Raising a lower bound with T1 and T2 operators, a few at a time: two C–H σ bonds of dimethoxymethane

Dimethoxymethane (C₃H₈O₂, SMILES COCOC, with its heavy atoms numbered from the left). Bond lengths in Å: C5–H11 1.09; C5–H12 1.10. We keep 4 electrons in 4 localized RHF/6-31G orbitals, and freeze the other 38. Filled in the mean field: 1 = σ(C5–H12), 2 = σ(C5–H11). Empty: 3 = σ*(C5–H12), 4 = σ*(C5–H11).

Let a_p and b_p remove an up and a down electron from orbital p, and E_pq = a_p†a_q + b_p†b_q. Then H = Σ h_pq E_pq + ½ Σ (pq|rs) (E_pq E_rs − δ_qr E_ps) is defined by these rounded integrals, with h_pq = h_qp and (pq|rs) = (qp|rs) = (rs|pq). Any others are set to zero. That can drop small repulsion integrals, apart from their mean field, which we add to h. With that and the rounding, this H is only a model of the active space. Energies are in millihartree.
h11 = −2168, h22 = −2167, h33 = −1299, h44 = −1290, h12 = −146, h13 = −174, h14 = −57, h23 = −57, h24 = −177, h34 = −33
(11|11) = 688, (11|22) = 409, (11|33) = 632, (11|44) = 413, (22|22) = 692, (22|33) = 417, (22|44) = 638, (33|33) = 629, (33|44) = 420, (44|44) = 637
(12|12) = 18, (13|13) = 158, (14|14) = 21, (23|23) = 21, (24|24) = 159, (34|34) = 21
(11|12) = 19, (11|13) = −3, (11|14) = 7, (11|23) = 28, (11|24) = 97, (11|34) = 6, (22|12) = 20, (22|13) = 97, (22|14) = 29, (22|23) = 8, (22|34) = 7, (33|12) = 13, (33|13) = −10, (33|14) = 4, (33|23) = 20, (33|24) = 102, (44|12) = 13, (44|13) = 101, (44|14) = 21, (44|23) = 4, (44|24) = −14, (44|34) = 2
(12|13) = 7, (12|14) = 17, (12|23) = 17, (12|24) = 8, (12|34) = 15, (13|14) = 3, (13|23) = −5, (13|24) = 42, (13|34) = −5, (14|23) = 15, (14|24) = −5, (14|34) = 18, (23|24) = 4, (23|34) = 18, (24|34) = −5

E₀ is the lowest energy of this finite-basis H for N↑ = 2 up and N↓ = 2 down electrons. Write u_p = a_p†a_p and d_p = b_p†b_p for the occupations. ⟨H⟩ is linear in the moments, the expectation values of normal-ordered products, which make up the reduced density matrices (RDMs). As H is real, we can take the state to be real, so that a product and its adjoint have the same moment. We also average every state over exchanging up and down, so that ⟨d1⟩ = ⟨u1⟩ and so on. Minimizing ⟨H⟩ over all values of the moments that meet a chosen set of necessary conditions is a semidefinite program, and gives a lower bound (the variational 2-RDM method, or bootstrap).

The N-representability conditions that we impose are:
- Sum rules: ⟨(N↑ − 2)X⟩ = ⟨(N↓ − 2)X⟩ = 0, where X is 1, a_p†a_q or b_p†b_q.
- The square O†O has ⟨O†O⟩ ≥ 0 for every real combination O of the operators in a chosen basis, so that their moment matrix ⟨A†B⟩ is positive semidefinite. It has a block for each way of changing N↑ and N↓, up to exchanging them: a†a (with b†b and 1), a†b, aa, ba, a†a†, a†b†, a and a†. Complete blocks give the P (pair), Q (hole pair) and G (particle–hole) conditions.

For a cubic operator O, the three-body terms cancel in the anticommutator {O†, O} = O†O + OO†, which we take as its square. So ⟨{O†, O}⟩ ≥ 0 is one more condition on the same moments (Erdahl). Cubic operators in the basis get blocks of their own, with entries ⟨{A†, B}⟩. The blocks are a†aa (with b†ba) and b†aa, which if complete give the T2 condition, and aaa and baa, which give T1.

This H is small enough to diagonalize, so we do that first. To make a trial state, we take the main kets of the exact lowest state, and optimize and round their amplitudes. This trial state, which we don't normalize, gives an upper bound. In its kets, pq creates the singlet pair a_p†b_q† + a_q†b_p†, and pp creates a_p†b_p†.
ψ = 500|11 22⟩ − 46|11 44⟩ − 46|22 33⟩ + 6|12 34⟩ + 5|33 44⟩ − 4|11 33⟩ − 4|12 33⟩ − 4|12 44⟩ − 4|13 24⟩ − 4|22 44⟩ − |11 34⟩
Its energy is U ≈ −5722.135, and its correlation energy, counted from its first ket, is 32. The orbitals hold 1.98, 1.98, 0.02 and 0.02 electrons. By the gap we mean U minus the lower bound, and by a gain or loss a rise or fall of the lower bound. We also use E₀ to judge our progress and decide when to stop.

We start with every linear and quadratic operator in the basis. The bound is then −5723.153.

At each step we look for single operators or small groups that would rule out the current minimizer, and shortlist them, mainly by cheap estimates that use ψ. We try each candidate by solving again, and keep the one that raises the bound most per operator. Those that we show or work through are picked afterwards: the winner, and a sample that favours large gains and violations. Choices are made before rounding, and ties or very near ties are broken arbitrarily. Gains, losses and computed bounds follow from the rounded gaps, so a very small gain or loss shows as zero. Moments, matrix entries, weights and other diagnostics are each rounded from unrounded values, so they can disagree in the last digits, or show as zero when small. Numbers are computed in floating point unless they are called proved. Proved bounds are rounded outwards, and the windows between them come from the printed numbers, as do percentages. By the minimizer we mean the optimal moments, taken near their analytic centre if they aren't unique.

The dual solution is a certificate: it writes ⟨H⟩ as the bound plus nonnegative terms, such as weighted squares. A term's slack is its value in ψ, so the slacks add up to the gap and show where the bound, or ψ, falls short. In a tight certificate, an operator's square can therefore have a large weight only if the operator nearly annihilates ψ. A certificate's split into squares isn't unique, so squares that we quote in different places can come from different splits. If a square averages to −v at the minimizer, forcing it up to zero should raise the bound by about kv²/2, where k is its stiffness. A new operator often gains more than that, since it allows other squares too. One extra solve gives the stiffness of every square: 1/k = gᵀ(∇²Φ)⁻¹g, where g is the gradient of that average with respect to the independent moments, and Φ = −μ Σ log det is the interior-point solver's barrier, summed over the blocks and scalar inequalities, at the central path's point with μ = gap/200.

Step 1. The gap is 1.018. We try 22 candidates, and show 10.
Slack in each block or other part of the certificate, leaving out any that rounds to zero: a†a 0.72, a†b 0.08, aa 0.02, ba 0.11, a†a† 0.02, a†b† 0.07.
Terms with most slack, taking at most one from each block: the square of u2 + d2 + 0.98 u4 − 2 + … with weight 287 has 0.42.
(a) The minimizer has ⟨u2d3⟩ = 0.0082 (0.0086 in ψ) and ⟨u1u3⟩ = 0.00003 (0.00027 in ψ). For A = b2a3a1 and B = b1a4a1,
⟨{A†, A}⟩ = 1 − ⟨u1⟩ − ⟨u2⟩ − ⟨u3⟩ + ⟨u1u3⟩ + ⟨u1d2⟩ + ⟨u2d3⟩ = 0.00004
⟨{A†, B}⟩ = ⟨a1†b4†b3a2⟩ = −0.0026, ⟨{B†, B}⟩ = 1 − 2⟨u1⟩ − ⟨u4⟩ + ⟨u1u4⟩ + ⟨u1d1⟩ + ⟨u1d4⟩ = 0.016
So O = A + 0.2B has ⟨{O†, O}⟩ = −0.00036, against 0.00021 in ψ.
Adding b2a3a1 and b1a4a1 would give the enlarged matrix the lowest eigenvalue −0.00037, whose eigenvector's square has stiffness 2000000, which suggests a gain of 0.14. They gain 0.126, though neither helps alone.
(b) The minimizer has ⟨a1†b1†b2a2⟩ = 0.0027 (0.0014 in ψ; coefficient 36 in ⟨H⟩, counting every term with this moment). For A = a2†a3a1, B = b1†b2a3 and C = b4†b3a3,
⟨{A†, A}⟩ = ⟨u2⟩ − ⟨u1u2⟩ + ⟨u1u3⟩ − ⟨u2u3⟩ = 0.00007
⟨{A†, B}⟩ = −⟨a1†b1†b2a2⟩ = −0.0027, ⟨{B†, B}⟩ = ⟨u1⟩ − ⟨u1u2⟩ − ⟨u1d3⟩ + ⟨u2d3⟩ = 0.016
⟨{A†, C}⟩ = −⟨a1†b4†b3a2⟩ = 0.0026, ⟨{B†, C}⟩ = ⟨a1†a3†a4a2⟩ = 0.000, ⟨{C†, C}⟩ = ⟨u4⟩ − ⟨u3u4⟩ + ⟨u3d3⟩ − ⟨u3d4⟩ = 0.016
So O = A + 0.2B − 0.2C has ⟨{O†, O}⟩ = −0.00077, against 0.00047 in ψ.
Adding a2†a3a1, b1†b2a3 and b4†b3a3 would give eigenvalue −0.00076 and stiffness 2000000, so we expect 0.58. They gain 0.431, though none of them helps alone.
(c) The minimizer has ⟨a3†b3†b4a4⟩ = 0.0027 (0.0016 in ψ; coefficient 42 in ⟨H⟩) and ⟨u3d4⟩ = 0.0012 (0.0006 in ψ). For A = b3†a3a1, B = b3†a4a2 and C = b4†a3a2,
⟨{A†, A}⟩ = ⟨u3⟩ + ⟨u1u3⟩ − ⟨u1d3⟩ − ⟨u3d3⟩ = 0
⟨{A†, B}⟩ = ⟨a1†a3†a4a2⟩ = 0.0000, ⟨{B†, B}⟩ = ⟨u3⟩ + ⟨u2u4⟩ − ⟨u2d3⟩ − ⟨u3d4⟩ = 0.0001
⟨{A†, C}⟩ = −⟨a1†b4†b3a2⟩ = 0.0026, ⟨{B†, C}⟩ = −⟨a3†b3†b4a4⟩ = −0.0027, ⟨{C†, C}⟩ = ⟨u4⟩ + ⟨u2u3⟩ − ⟨u2d4⟩ − ⟨u3d4⟩ = 0.016
So O = A − B − 0.3C has ⟨{O†, O}⟩ = −0.0016, against 0.00016 in ψ.
Adding b3†a3a1, b3†a4a2 and b4†a3a2 would give eigenvalue −0.00077 and stiffness 2200000, so we expect 0.65. They gain 0.534, though none of them helps alone.
Gains from other candidates: a3†a4a2, b1†b2a2 and b4†b3a2 → 0.449; b1†a3a1 and b2†a4a1 → 0.126; b1†a3a2 and b2†a4a2 → 0.126; b3a3a1, b4a4a1 and b3a4a2 → 0.534; b4a3a1 and b3a3a2 → 0.163; b4a3a1, b3a3a2 and b4a4a2 → 0.534; b4a4a1, b4a3a2 and b3a4a2 → 0.338.
We keep b3†a3a1, b3†a4a2 and b4†a3a2. Since b4†a3a2 takes an electron from the nearly empty σ*(C5–H12), and its adjoint takes an electron from the nearly empty σ*(C5–H11), both nearly annihilate ψ, and its square averages to only 0.017 there. The new certificate has b4†a3a2 in the square of b3†a3a1 − 0.92 b3†a4a2 − 0.24 b4†a3a2, with weight 553.

Step 2. The gap is 0.484. We try 24 candidates, and show 8.
Terms with most slack: the square of u2 + d2 + 0.98 u4 − 2 + … with weight 205 has 0.10; the square of b4a2 − b2a4 − 0.62 b3a1 + 0.62 b1a3 + … with weight 54 has 0.05; the square of b3†a3a1 − 0.92 b3†a4a2 − 0.24 b4†a3a2 with weight 553 has 0.033.
(a) The minimizer has ⟨u4d4⟩ = 0.0091 (0.0086 in ψ) and ⟨u3d4⟩ = 0.0010 (0.0006 in ψ). For A = b4†a4a3, B = b3†a3a1 and C = b4†a3a2,
⟨{A†, A}⟩ = ⟨u4⟩ + ⟨u3u4⟩ − ⟨u3d4⟩ − ⟨u4d4⟩ = −0.00003
⟨{A†, B}⟩ = ⟨a1†b4†b3a4⟩ = −0.000037, ⟨{B†, B}⟩ = ⟨u3⟩ + ⟨u1u3⟩ − ⟨u1d3⟩ − ⟨u3d3⟩ = 0.00026
⟨{A†, C}⟩ = −⟨u3a2†a4⟩ + ⟨d4a2†a4⟩ = 0.00022, ⟨{B†, C}⟩ = −⟨a1†b4†b3a2⟩ = 0.00196, ⟨{C†, C}⟩ = ⟨u4⟩ + ⟨u2u3⟩ − ⟨u2d4⟩ − ⟨u3d4⟩ = 0.016
So O = A + 0.7B − 0.1C has ⟨{O†, O}⟩ = −0.00011, against 0.00013 in ψ.
Adding b4†a4a3 would give eigenvalue −0.00010 and stiffness 800000, so we expect 0.004. It gains 0.006.
(b) The minimizer has ⟨a1†b3†b2a4⟩ = −0.00035 (−0.00013 in ψ; coefficient 60 in ⟨H⟩) and ⟨u4⟩ = 0.00941 (0.00920 in ψ). For A = b2a4a2 and B = b3a2a1,
⟨{A†, A}⟩ = 1 − 2⟨u2⟩ − ⟨u4⟩ + ⟨u2u4⟩ + ⟨u2d2⟩ + ⟨u2d4⟩ = −0.00009
⟨{A†, B}⟩ = −⟨a1†b3†b2a4⟩ = 0.00035, ⟨{B†, B}⟩ = 1 − ⟨u1⟩ − ⟨u2⟩ − ⟨u3⟩ + ⟨u1u2⟩ + ⟨u1d3⟩ + ⟨u2d3⟩ = 0.0000
So O = A − 0.8B has ⟨{O†, O}⟩ = −0.00065, against 0.000009 in ψ.
Adding b3a2a1 and b2a4a2 would give eigenvalue −0.00038 and stiffness 1700000, so we expect 0.12. They gain 0.067, and separately they gain 0.000 and 0.010.
(c) The minimizer has ⟨u4d4⟩ = 0.0091 (0.0086 in ψ) and ⟨a1†a4†a3a2⟩ = −0.0042 (−0.0036 in ψ; coefficient −108 in ⟨H⟩). For A = b4†a4a1 and B = b4†a3a2,
⟨{A†, A}⟩ = ⟨u4⟩ + ⟨u1u4⟩ − ⟨u1d4⟩ − ⟨u4d4⟩ = 0.00047
⟨{A†, B}⟩ = ⟨a1†a4†a3a2⟩ = −0.0042, ⟨{B†, B}⟩ = ⟨u4⟩ + ⟨u2u3⟩ − ⟨u2d4⟩ − ⟨u3d4⟩ = 0.0164
So O = A + 0.3B has ⟨{O†, O}⟩ = −0.00057, against 0.00014 in ψ.
Adding b4†a4a1 would give eigenvalue −0.00068 and stiffness 440000, so we expect 0.10. It gains 0.134.
Gains from other candidates: a4†a3a2, b1†b2a2 and b3†b4a2 → 0.102; b2†a2a1 → 0.048; b3†a4a1 and b3†a3a2 → 0.117; b3a2a1, b1a4a1 and b2a4a2 → 0.087; b1a3a1 → 0.001.
We keep b4†a4a1, which takes two electrons from σ(C5–H12) and σ*(C5–H11) and puts one into σ*(C5–H11).

Step 3. The gap is 0.350. We try 24 candidates, and show 7.
Slack by part: a†a 0.229, a†b 0.006, aa 0.016, ba 0.007, a†a† 0.016, a†b† 0.025, b†aa 0.051.
(a) The minimizer has ⟨a1†b3†b2a4⟩ = −0.00039 (−0.00013 in ψ; coefficient 60 in ⟨H⟩) and ⟨u3d4⟩ = 0.0010 (0.0006 in ψ). For A = b2†a2a1 and B = b3†a4a2,
⟨{A†, A}⟩ = ⟨u2⟩ + ⟨u1u2⟩ − ⟨u1d2⟩ − ⟨u2d2⟩ = 0.00003
⟨{A†, B}⟩ = ⟨a1†b3†b2a4⟩ = −0.00039, ⟨{B†, B}⟩ = ⟨u3⟩ + ⟨u2u4⟩ − ⟨u2d3⟩ − ⟨u3d4⟩ = 0.0002
So O = A + 0.8B has ⟨{O†, O}⟩ = −0.00047, against 0.000085 in ψ.
Adding b2†a2a1 would give eigenvalue −0.00031 and stiffness 1400000, so we expect 0.067. It gains 0.071.
(b) The minimizer has ⟨a1†b3†b2a4⟩ = −0.00039 (−0.00013 in ψ; coefficient 60 in ⟨H⟩) and ⟨u2d3⟩ = 0.00836 (0.00858 in ψ). For A = b3a2a1 and B = b2a4a2,
⟨{A†, A}⟩ = 1 − ⟨u1⟩ − ⟨u2⟩ − ⟨u3⟩ + ⟨u1u2⟩ + ⟨u1d3⟩ + ⟨u2d3⟩ = −0.00002
⟨{A†, B}⟩ = −⟨a1†b3†b2a4⟩ = 0.00039, ⟨{B†, B}⟩ = 1 − 2⟨u2⟩ − ⟨u4⟩ + ⟨u2u4⟩ + ⟨u2d2⟩ + ⟨u2d4⟩ = 0.0000
So O = A − 0.9B has ⟨{O†, O}⟩ = −0.00072, against 0.000004 in ψ.
Adding b3a2a1 and b2a4a2 would give eigenvalue −0.00038 and stiffness 1600000, so we expect 0.12. They gain 0.095, and separately they gain 0.000 and 0.000.
Gains from other candidates: b2†b3a1 and b2†b4a2 → 0.019; b1†a2a1 → 0.003; b1†a3a1 → 0.003; b1†a3a2 → 0.004; b1†a4a2 and b4†a4a3 → 0.120.
We keep b2†a2a1, which takes two electrons from σ(C5–H12) and σ(C5–H11) and puts one into σ(C5–H11). The new certificate has b2†a2a1 in the square of b2†a2a1 + 0.86 b3†a4a2 − 0.15 b3†a3a1 + 0.06 b4†a4a1 + …, with weight 296.

Step 4. The gap is 0.279. We try 27 candidates, and show 8.
Terms with most slack: the square of a1†a3 + b1†b3 − 0.82 a2†a4 − 1.61 + … with weight 182 has 0.09; the square of b3†a4a2 − 0.72 b3†a3a1 + 0.52 b2†a2a1 + 0.23 b4†a4a1 + … with weight 585 has 0.042.
(a) The minimizer has ⟨u3d4⟩ = 0.00092 (0.00064 in ψ). For A = b3†a4a2, B = b4†a4a1 and C = b1†a4a3,
⟨{A†, A}⟩ = ⟨u3⟩ + ⟨u2u4⟩ − ⟨u2d3⟩ − ⟨u3d4⟩ = 0.000148
⟨{A†, B}⟩ = −⟨a1†b3†b4a2⟩ = 0.000342, ⟨{B†, B}⟩ = ⟨u4⟩ + ⟨u1u4⟩ − ⟨u1d4⟩ − ⟨u4d4⟩ = 0.00098
⟨{A†, C}⟩ = −⟨a1†b2†b3a3⟩ = −0.0085, ⟨{B†, C}⟩ = −⟨a1†b1†b4a3⟩ = 0.0003, ⟨{C†, C}⟩ = ⟨u1⟩ − ⟨u1d3⟩ − ⟨u1d4⟩ + ⟨u3u4⟩ = 0.98
So O = A − 0.3B + 0.01C has ⟨{O†, O}⟩ = −0.000043, against 0.000086 in ψ.
Adding b1†a4a3 would give eigenvalue −0.000050 and stiffness 14000000, so we expect 0.018. It gains 0.020.
(b) The minimizer has ⟨a1†a4†a3a2⟩ = −0.0040 (−0.0036 in ψ; coefficient −108 in ⟨H⟩). For A = b4†a4a1, B = b1†a4a2 and C = b4†a3a2,
⟨{A†, A}⟩ = ⟨u4⟩ + ⟨u1u4⟩ − ⟨u1d4⟩ − ⟨u4d4⟩ = 0.00098
⟨{A†, B}⟩ = −⟨a1†b1†b4a2⟩ = 0.00013, ⟨{B†, B}⟩ = ⟨u1⟩ − ⟨u1d2⟩ − ⟨u1d4⟩ + ⟨u2u4⟩ = 0.00014
⟨{A†, C}⟩ = ⟨a1†a4†a3a2⟩ = −0.00403, ⟨{B†, C}⟩ = −⟨a1†b3†b4a4⟩ = 0.00012, ⟨{C†, C}⟩ = ⟨u4⟩ + ⟨u2u3⟩ − ⟨u2d4⟩ − ⟨u3d4⟩ = 0.0166
So O = A − 0.7B + 0.25C has ⟨{O†, O}⟩ = −0.00015, against 0.00010 in ψ.
Adding b1†a4a2 would give eigenvalue −0.00015 and stiffness 630000, so we expect 0.007. It gains 0.013.
Gains from other candidates: b1†b4a1, b2†b3a1 and b2†b1a3 → 0.009; b4†a3a1 → 0.001; b4†a4a3 → 0.011; b3a2a1 and b2a4a2 → 0.033; b4a3a1 and b1a4a3 → 0.028; b3a3a2 and b1a4a3 → 0.036.
We keep b1†a4a3, which takes two electrons from σ*(C5–H12) and σ*(C5–H11) and puts one into σ(C5–H12).

Step 5. The gap is 0.259. We try 27 candidates, and show 10.
Slack by part: a†a 0.147, a†b 0.015, aa 0.012, ba 0.008, a†a† 0.012, a†b† 0.029, b†aa 0.036.
(a) The minimizer has ⟨u4⟩ = 0.00943 (0.00920 in ψ). For A = b2a4a2 and B = b3a2a1,
⟨{A†, A}⟩ = 1 − 2⟨u2⟩ − ⟨u4⟩ + ⟨u2u4⟩ + ⟨u2d2⟩ + ⟨u2d4⟩ = 0.00004
⟨{A†, B}⟩ = −⟨a1†b3†b2a4⟩ = 0.000113, ⟨{B†, B}⟩ = 1 − ⟨u1⟩ − ⟨u2⟩ − ⟨u3⟩ + ⟨u1u2⟩ + ⟨u1d3⟩ + ⟨u2d3⟩ = 0.00007
So O = A − 0.9B has ⟨{O†, O}⟩ = −0.00011, against 0.000005 in ψ.
Adding b3a2a1 and b2a4a2 would give eigenvalue −0.000059 and stiffness 10000000, so we expect 0.017. They gain 0.022, though neither helps alone.
(b) The minimizer has ⟨u3d4⟩ = 0.00089 (0.00064 in ψ). For A = b3†a4a2, B = b4†a4a1, C = b3†a4a1 and D = b1†a4a3,
⟨{A†, A}⟩ = ⟨u3⟩ + ⟨u2u4⟩ − ⟨u2d3⟩ − ⟨u3d4⟩ = 0.000176
⟨{A†, B}⟩ = −⟨a1†b3†b4a2⟩ = 0.000336, ⟨{B†, B}⟩ = ⟨u4⟩ + ⟨u1u4⟩ − ⟨u1d4⟩ − ⟨u4d4⟩ = 0.00099
⟨{A†, C}⟩ = ⟨u4a1†a2⟩ − ⟨d3a1†a2⟩ = 0.00018, ⟨{B†, C}⟩ = ⟨a3†a4⟩ − ⟨d1a3†a4⟩ − ⟨d4a3†a4⟩ = 0.00006, ⟨{C†, C}⟩ = ⟨u3⟩ + ⟨u1u4⟩ − ⟨u1d3⟩ − ⟨u3d4⟩ = 0.0167
⟨{A†, D}⟩ = −⟨a1†b2†b3a3⟩ = −0.0072, ⟨{B†, D}⟩ = −⟨a1†b1†b4a3⟩ = 0.0012, ⟨{C†, D}⟩ = −⟨a1†b1†b3a3⟩ = 0.091, ⟨{D†, D}⟩ = ⟨u1⟩ − ⟨u1d3⟩ − ⟨u1d4⟩ + ⟨u3u4⟩ = 0.98
So O = A − 0.3B − 0.1C + 0.02D has ⟨{O†, O}⟩ = −0.000076, against 0.000017 in ψ.
Adding b3†a4a1 would give eigenvalue −0.000084 and stiffness 9800000, so we expect 0.035. It gains 0.041.
(c) The minimizer has ⟨u4⟩ = 0.00943 (0.00920 in ψ). For A = b1a4a3 and B = b3a3a2,
⟨{A†, A}⟩ = 1 − ⟨u1⟩ − ⟨u3⟩ − ⟨u4⟩ + ⟨u1d3⟩ + ⟨u1d4⟩ + ⟨u3u4⟩ = −0.00003
⟨{A†, B}⟩ = −⟨a1†b4†b2a3⟩ = −0.00131, ⟨{B†, B}⟩ = 1 − ⟨u2⟩ − 2⟨u3⟩ + ⟨u2u3⟩ + ⟨u2d3⟩ + ⟨u3d3⟩ = 0.017
So O = A + 0.1B has ⟨{O†, O}⟩ = −0.00012, against 0.000004 in ψ.
Adding b3a3a2 and b1a4a3 would give eigenvalue −0.00013 and stiffness 2600000, so we expect 0.022. They gain 0.031, and separately they gain 0.000 and 0.000.
Gains from other candidates: b1†a4a1 → 0.003; b1†a4a2 → 0.020; b2†a3a2 → 0.007; b4†a3a1 → 0.015; b4†a4a3 → 0.015; b4a3a1 and b1a4a3 → 0.023; b1a4a3 → 0.000.
We keep b3†a4a1, which takes two electrons from σ(C5–H12) and σ*(C5–H11) and puts one into σ*(C5–H12). Since b3†a4a1 takes an electron from the nearly empty σ*(C5–H11), and its adjoint puts an electron into the nearly full σ(C5–H12), both nearly annihilate ψ, and its square averages to only 0.017 there. The new certificate has b3†a4a1 in the square of b3†a4a2 + 0.3 b2†a2a1 + 0.28 b3†a3a1 − 0.08 b3†a4a1 + 0.02 b4†a4a1 + …, with weight 869, and its cross terms with b3†a4a1 supply 2.8 of the coefficient 8 of ⟨d4a3†a4⟩ in ⟨H⟩.

Step 6. The gap is 0.218. We try 25 candidates, and show 7.
add | lowest eigenvector of the enlarged matrix | eigenvalue −v | eigenvector's square in ψ | k | kv²/2 | gain
b1†a2a1 | b1†a2a1 + 0.2 b2†a2a1 + 0.08 b3†a4a1 + 0.07 b4†a4a1 + … | −0.00015 | 0.000002 | 2100000 | 0.024 | 0.026
b1†a2a1, b2†a4a1, b2†a3a2 | 0.7 b1†a2a1 − 0.5 b2†a3a2 + 0.4 b3†a4a2 + 0.2 b2†a2a1 + … | −0.00028 | 0.000061 | 620000 | 0.024 | 0.047
b1†a4a2 | 0.6 b1†a4a2 − 0.5 b4†a4a1 + 0.5 b2†a2a1 − 0.3 b3†a4a2 + … | −0.00017 | 0.000053 | 610000 | 0.009 | 0.034
b2†a3a1 | 0.6 b2†a2a1 + 0.6 b2†a3a1 − 0.4 b3†a3a1 − 0.3 b3†a4a2 + … | −0.000062 | 0.000045 | 660000 | 0.001 | 0.008
b2†a4a1, b2†a3a2 | 0.8 b3†a4a2 − 0.6 b2†a3a2 + 0.2 b3†a3a1 − 0.1 b2†a4a1 + … | −0.00018 | 0.000057 | 1000000 | 0.016 | 0.021
b4†a4a3 | 0.7 b4†a4a3 − 0.5 b3†a4a2 − 0.4 b4†a4a1 + 0.4 b3†a3a1 + … | −0.00030 | 0.000087 | 620000 | 0.028 | 0.027
b3a3a2, b1a4a3 | b1a4a3 + 0.08 b3a3a2 | −0.00015 | 0.000002 | 2100000 | 0.024 | 0.020
We keep b1†a4a2, which takes two electrons from σ(C5–H11) and σ*(C5–H11) and puts one into σ(C5–H12). The new certificate has b1†a4a2 in the square of b3†a4a2 + 0.23 b4†a4a1 − 0.23 b1†a4a2 + 0.14 b4†a3a2 + …, with weight 1261, and its cross terms with b1†a4a2 supply −571 of the coefficient −696 of ⟨a1†a3⟩ in ⟨H⟩.

Step 7. The gap is 0.184. We try 25 candidates, and show 8.
(a) The minimizer has ⟨u3d4⟩ = 0.00086 (0.00064 in ψ). For A = b4†a4a3, B = b3†a4a2 and C = b4†a3a2,
⟨{A†, A}⟩ = ⟨u4⟩ + ⟨u3u4⟩ − ⟨u3d4⟩ − ⟨u4d4⟩ = 0.00005
⟨{A†, B}⟩ = −⟨a2†b4†b3a3⟩ = 0.00019, ⟨{B†, B}⟩ = ⟨u3⟩ + ⟨u2u4⟩ − ⟨u2d3⟩ − ⟨u3d4⟩ = 0.00025
⟨{A†, C}⟩ = −⟨u3a2†a4⟩ + ⟨d4a2†a4⟩ = 0.0004, ⟨{B†, C}⟩ = −⟨a3†b3†b4a4⟩ = −0.0017, ⟨{C†, C}⟩ = ⟨u4⟩ + ⟨u2u3⟩ − ⟨u2d4⟩ − ⟨u3d4⟩ = 0.017
So O = A − 0.9B − 0.1C has ⟨{O†, O}⟩ = −0.00031, against 0.00021 in ψ.
Adding b4†a4a3 would give eigenvalue −0.00025 and stiffness 830000, so we expect 0.026. It gains 0.032.
(b) For A = b1†a2a1 and B = b3†a4a1,
⟨{A†, A}⟩ = ⟨u1⟩ + ⟨u1u2⟩ − ⟨u1d1⟩ − ⟨u1d2⟩ = −0.00003
⟨{A†, B}⟩ = −⟨a1†b4†b2a3⟩ = −0.00135, ⟨{B†, B}⟩ = ⟨u3⟩ + ⟨u1u4⟩ − ⟨u1d3⟩ − ⟨u3d4⟩ = 0.017
So O = A + 0.1B has ⟨{O†, O}⟩ = −0.00013, against 0.000004 in ψ.
Adding b1†a2a1 would give eigenvalue −0.00015 and stiffness 2100000, so we expect 0.024. It gains 0.025.
Gains from other candidates: b3†b1a3 and b4†b1a4 → 0.000; b1†a3a1 → 0.004; b1†a4a1 → 0.007; b2†a4a2 → 0.016; b3†a3a2 → 0.013; b3a3a2 and b1a4a3 → 0.020.
We keep b4†a4a3, which takes two electrons from σ*(C5–H12) and σ*(C5–H11) and puts one into σ*(C5–H11).

Step 8. The gap is 0.152. We try 22 candidates, and show 6.
Terms with most slack: the square of a1†a3 + b1†b3 + 0.13 a2†a4 + 0.13 b2†b4 + … with weight 466 has 0.030; the square of b3†a4a2 + 0.44 b4†a4a1 + 0.24 b4†a3a2 − 0.2 b4†a4a3 + … with weight 893 has 0.017.
add | eigenvector | −v | in ψ | k | kv²/2 | gain
b1†a3a1 | 0.7 b4†a4a3 + 0.6 b1†a3a1 − 0.4 b2†a2a1 + 0.1 b3†a3a1 + … | −0.00016 | 0.000054 | 410000 | 0.005 | 0.012
b2†a4a1 | 0.7 b3†a4a2 − 0.6 b1†a4a2 − 0.4 b4†a4a3 − 0.09 b2†a4a1 + … | −0.000046 | 0.0000059 | 14000000 | 0.015 | 0.018
b2†a3a2 | 0.8 b3†a3a1 + 0.3 b1†a4a2 + 0.3 b4†a4a3 − 0.3 b2†a3a2 + … | −0.000047 | 0.000018 | 4500000 | 0.005 | 0.009
b2†a4a2 | 0.6 b3†a4a2 + 0.5 b2†a2a1 + 0.4 b2†a4a2 + 0.3 b4†a4a1 + … | −0.00010 | 0.000086 | 700000 | 0.004 | 0.010
b4†a3a1 | 0.6 b4†a3a1 − 0.5 b4†a4a1 + 0.4 b3†a3a1 − 0.3 b4†a4a3 + … | −0.000085 | 0.000051 | 950000 | 0.003 | 0.010
b3a2a1, b1a4a1 | b3a2a1 − 0.08 b1a4a1 | −0.000070 | 0.0000009 | 5000000 | 0.012 | 0.019
We keep b2†a4a1, which takes two electrons from σ(C5–H12) and σ*(C5–H11) and puts one into σ(C5–H11). The new certificate has b2†a4a1 in the square of b3†a4a2 − 0.3 b1†a4a2 + 0.22 b3†a3a1 − 0.03 b2†a4a1 + …, with weight 1168, and its cross terms with b2†a4a1 supply 18 of the coefficient 72 of ⟨a2†b3†b4a3⟩ in ⟨H⟩.

Step 9. The gap is 0.134. We try 22 candidates.
As a check, we then solve for each operator not yet in block b†aa, with these gains: b1†a2a1 → 0.023; b1†a3a1 → 0.013; b1†a4a1 → 0.006; b1†a3a2 → 0.005; b2†a3a1 → 0.006; b2†a3a2 → 0.007; b2†a4a2 → 0.009; b2†a4a3 → 0.005; b3†a2a1 → 0.006; b3†a3a2 → 0.015; b3†a4a3 → 0.003; b4†a2a1 → 0.002; b4†a3a1 → 0.008; b4†a4a2 → 0.012.
The best of these is also the best of our candidates. We keep b1†a2a1, which takes two electrons from σ(C5–H12) and σ(C5–H11) and puts one into σ(C5–H12).

Step 10. The gap is 0.111. We try 23 candidates, and show 10.
Slack by part: a†a 0.059, a†b 0.008, ba 0.015, a†b† 0.010, b†aa 0.019.
Terms with most slack: the square of a1†a3 + b1†b3 + 0.7 a2†a4 + 0.86 + … with weight 196 has 0.031; the square of b3†a3a1 + 0.76 b3†a4a2 − 0.73 b4†a4a1 − 0.72 b1†a4a2 + … with weight 307 has 0.010; the square of b4a4 − 0.99 b3a3 + 0.08 b2a2 − 0.08 b1a1 + … with weight 328 has 0.008.
(a) The minimizer has ⟨d1a2†a3⟩ = −0.0016 (0.0000 in ψ; coefficient 112 in ⟨H⟩). For A = b4†a4a3, B = b1†a3a1 and C = b1†a2a1,
⟨{A†, A}⟩ = ⟨u4⟩ + ⟨u3u4⟩ − ⟨u3d4⟩ − ⟨u4d4⟩ = 0.00018
⟨{A†, B}⟩ = ⟨a1†b4†b1a4⟩ = −0.00029, ⟨{B†, B}⟩ = ⟨u1⟩ + ⟨u1u3⟩ − ⟨u1d1⟩ − ⟨u1d3⟩ = 0.00040
⟨{A†, C}⟩ = 0, ⟨{B†, C}⟩ = ⟨u1a2†a3⟩ − ⟨d1a2†a3⟩ = 0.00017, ⟨{C†, C}⟩ = ⟨u1⟩ + ⟨u1u2⟩ − ⟨u1d1⟩ − ⟨u1d2⟩ = 0.00014
So O = A + 0.9B − 0.7C has ⟨{O†, O}⟩ = −0.00016, against 0.00018 in ψ.
Adding b1†a3a1 would give eigenvalue −0.00011 and stiffness 460000, so we expect 0.003. It gains 0.011.
(b) The minimizer has ⟨a2†a4⟩ = −0.0012 (0.0000 in ψ; coefficient −708 in ⟨H⟩). For A = b1†a2a1, B = b4†a4a2, C = b3†a4a3 and D = b2†a4a2,
⟨{A†, A}⟩ = ⟨u1⟩ + ⟨u1u2⟩ − ⟨u1d1⟩ − ⟨u1d2⟩ = 0.00014
⟨{A†, B}⟩ = ⟨a1†b4†b1a4⟩ = −0.00029, ⟨{B†, B}⟩ = ⟨u4⟩ + ⟨u2u4⟩ − ⟨u2d4⟩ − ⟨u4d4⟩ = 0.00033
⟨{A†, C}⟩ = 0, ⟨{B†, C}⟩ = −⟨a2†b3†b4a3⟩ = 0.00004, ⟨{C†, C}⟩ = ⟨u3⟩ + ⟨u3u4⟩ − ⟨u3d3⟩ − ⟨u3d4⟩ = 0.00010
⟨{A†, D}⟩ = ⟨a1†b2†b1a4⟩ = −0.00005, ⟨{B†, D}⟩ = ⟨a2†a4⟩ − ⟨d2a2†a4⟩ − ⟨d4a2†a4⟩ = −0.00009, ⟨{C†, D}⟩ = −⟨a2†b3†b2a3⟩ = 0.00020, ⟨{D†, D}⟩ = ⟨u2⟩ + ⟨u2u4⟩ − ⟨u2d2⟩ − ⟨u2d4⟩ = 0.00036
So O = A + 0.8B − 0.6C + 0.5D has ⟨{O†, O}⟩ = −0.00027, against 0.000042 in ψ.
Adding b2†a4a2, b3†a4a3 and b4†a4a2 would give eigenvalue −0.00020 and stiffness 850000, so we expect 0.017. They gain 0.035, and separately they gain 0.007, 0.009 and 0.012.
Gains from other candidates: b2†a3a1 → 0.004; b2†a3a1, b3†a4a3 and b4†a4a2 → 0.025; b3†a2a1 → 0.004; b3†a3a2 → 0.009; b3†a4a3 → 0.009; b4†a4a2 → 0.012; b3a2a1 and b1a4a1 → 0.007; b4a3a1 and b1a4a3 → 0.005.
We keep b2†a4a2, b3†a4a3 and b4†a4a2.

With 14 operators added, the bound is −5722.211 and the gap is 0.076. We stop here, because little is left to gain in this way.

To judge what completing one block would gain, we can add up kv²/2 over the negative eigenvectors that it would have at the last minimizer:
block | lowest eigenvalue | Σ kv²/2 | gain
a†aa | −0.00015 | 0.076 | 0.054
b†aa | −0.000094 | 0.020 | 0.028
aaa | 0 | 0 | 0.000
baa | −0.000094 | 0.020 | 0.028
Completing every cubic block would leave a gap of 0.022.

The sum-of-squares certificate for the conditions that we chose, rounded to rational numbers and verified in exact arithmetic, proves E₀ ≥ −5722.211. These are some of its main squares:
weight | operator | slack
992 | b4a4 + 0.09 b2a2 + 0.07 b3a3 − 0.03 b4a3 + … | 0.005
923 | b3a3 + 0.09 b1a1 − 0.08 b4a3 − 0.08 b3a4 + … | 0.005
245 | b1†b3 + 0.77 a1†a3 + 0.65 b2†b4 + 0.41 a2†a4 + … | 0.015
1142 | b4†a4a1 + 0.23 b4†a3a2 − 0.14 b2†a2a1 − 0.07 b1†a2a1 + … | 0.005
827 | b3†a3a1 − 0.13 b4†a3a2 − 0.1 b3†a4a3 − 0.04 b3†a4a1 + … | 0.003
434 | b3†a4a2 − 0.16 b4†a4a3 − 0.15 b2†a2a1 + 0.11 b4†a3a2 + … | 0.002
To see why b4a4 and b2a2 go together, note that b4a4|11 44⟩ = b2a2|11 22⟩. These kets have amplitudes −46 and 500 in ψ, so they cancel in b4a4 + 0.092 b2a2. Its square averages to 0.00019 in ψ, against 0.0086 for b4a4 alone.
Note that b3a3|22 33⟩ = b1a1|11 22⟩. These kets have amplitudes −46 and 500 in ψ, so they cancel in b3a3 + 0.092 b1a1. Its square averages to 0.00019 in ψ, against 0.0086 for b3a3 alone.

With the trial state, we have proved −5722.211 ≤ E₀ ≤ −5722.135, a window of 0.076, or 0.24% of ψ's correlation energy. Our earlier diagonalization gave E₀ ≈ −5722.157, so the lower bound is off by 0.054 and the upper by 0.022.